Delsarte–Yudin bounds for 60 pure states on ℂP³ with the Riesz repulsion 1/r²

N = 60 pure states of a system with 4 levels act as classical particles. Unit vectors x and y have the distance r = √(1 − |⟨x,y⟩|²). The energy E sums 1/r² over all 1770 pairs, and E₀ is its minimum.

Bounds are rounded outwards (lower ones down, upper ones up). Gaps come from the printed bounds.

With t = |⟨x,y⟩|², a pair has f(t) = 1/(1 − t). The zonal polynomials of ℂP³ are P₁ = (4t − 1)/3, P₂ = (15t² − 10t + 1)/6, P₃ = (56t³ − 63t² + 18t − 1)/10, P₄ = (210t⁴ − 336t³ + 168t² − 28t + 1)/15, … By the addition theorem, each structure factor S_k = 1 + (1/30) Σ_pairs P_k(t) is a sum of squares. For h = Σ c_k P_k,
E = 1800 c₀ − 30 h(1) + Σ_pairs (f − h) + 30 Σ_(k≥1) c_k S_k,
so E₀ ≥ 1800 c₀ − 30 h(1) if h ≤ f and c₁, c₂, … ≥ 0.

Where should h touch f? The uniform moments are ⟨t^j⟩ = 1/4, 1/10, 1/20, 1/35, … If S₁ to S_m vanished, a particle's 59 partners would have Σ t^j = 60⟨t^j⟩ − 1 = 14, 5, 2, 5/7, … up to j = m. Rule m, the Gauss or Radau quadrature for these sums, puts w partners at each root t of a polynomial. As f's derivatives are nonnegative, its Hermite interpolant there is an h ≤ f. Each has c_k ≥ 0, and proves E₀ ≥ 30 Σ w f. The last column is the rule's own 1 + Σ w P_(m+1)(t), which no real configuration can make negative. All entries are calculated from the unrounded t and w.
m | polynomial | t (w) | f(t) | lower bound | S_(m+1)
1 | 59t − 14 | 0.237 (59) | 1.311 | 2320 | −4.2
2 | t(14t − 5) | 0 (19.8), 5/14 (39.2) | 1.000, 1.556 | 2423.3 | −1.2
3 | 33t² − 16t + 1 | 0.074 (30.4), 0.411 (28.6) | 1.080, 1.698 | 2441.66 | 1.5
At m = 4, the rule has a root outside (0, 1). Rule 3 has S₅ = 1.8, S₆ = 0.022, S₇ = 1.3, S₈ = 1.2, S₉ = 0.87, and nothing negative up to k = 16, so by duality those degrees add nothing.

For an explicit h of degree 3, round the nodes to 0.1, 0.1, 0.4, 0.4 (doubled where h is tangent). Calculated unrounded and shown to 5 decimals, f's divided differences are
order 0: 1.11111, 1.11111, 1.66667, 1.66667
order 1: 1.23457, 1.85185, 2.77778
order 2: 2.05761, 3.08642
order 3: 3.42936
h = 1.11111 + 1.23457(t − 0.1) + 2.05761(t − 0.1)² + 3.42936(t − 0.1)²(t − 0.4)
= 0.99451 + 1.13169t + 3.42936t³
= 1.4489 + 1.95106 P₁ + 1.54321 P₂ + 0.61238 P₃.
Here f − h = (t − 0.1)²(t − 0.4)² f⁽⁴⁾(ξ)/24 ≥ 0, h(1) = 5.5556 and E₀ ≥ 2441.3.

The best of 1000 numerical descents has, numerically, 12 kinds of site, with t from 2×10⁻⁷ to 0.500. Its verified energy gives 2441.66 ≤ E₀ ≤ 2444.15. Random positions average 2655.0, so the correlation energy (the amount that the upper bound saves) is 210.9. Relative to the correlation energy, the gap is 59% at degree 1, 9.9% at 2 and 1.2% at 3.

Of the remaining gap of 2.49, Σ (f − h) supplies 99.7% (all shares are uncertified, and from unrounded values). Here the trial's pairs are assigned to the relaxed optimum's nearest shell in t:
r | partners, relaxed | partners, trial | share of gap
0.767 | 28.6 | 28.33 | 57.5%
0.962 | 30.4 | 30.67 | 42.2%
The S_k supply 0.3%. Forbidding P_k at degree 3 adds the last column to the relative gap. A 0 means zero within the solvers' tolerance.
k | c_k | relaxed S_k | trial S_k | share of gap | loss
1 | 1.95 | 0 | 2.3×10⁻⁸ | under 0.1% | 268%
2 | 1.55 | 0 | 2.6×10⁻⁵ | under 0.1% | 57%
3 | 0.600 | 0 | 0.00036 | 0.3% | 8.7%

No slack term can exceed the gap, so a ground state has every r ≥ 0.38 (by interval bounds on the last f − h; the trial's least is 0.707) and S₁ ≤ 2.49/(30c₁) ≤ 0.043.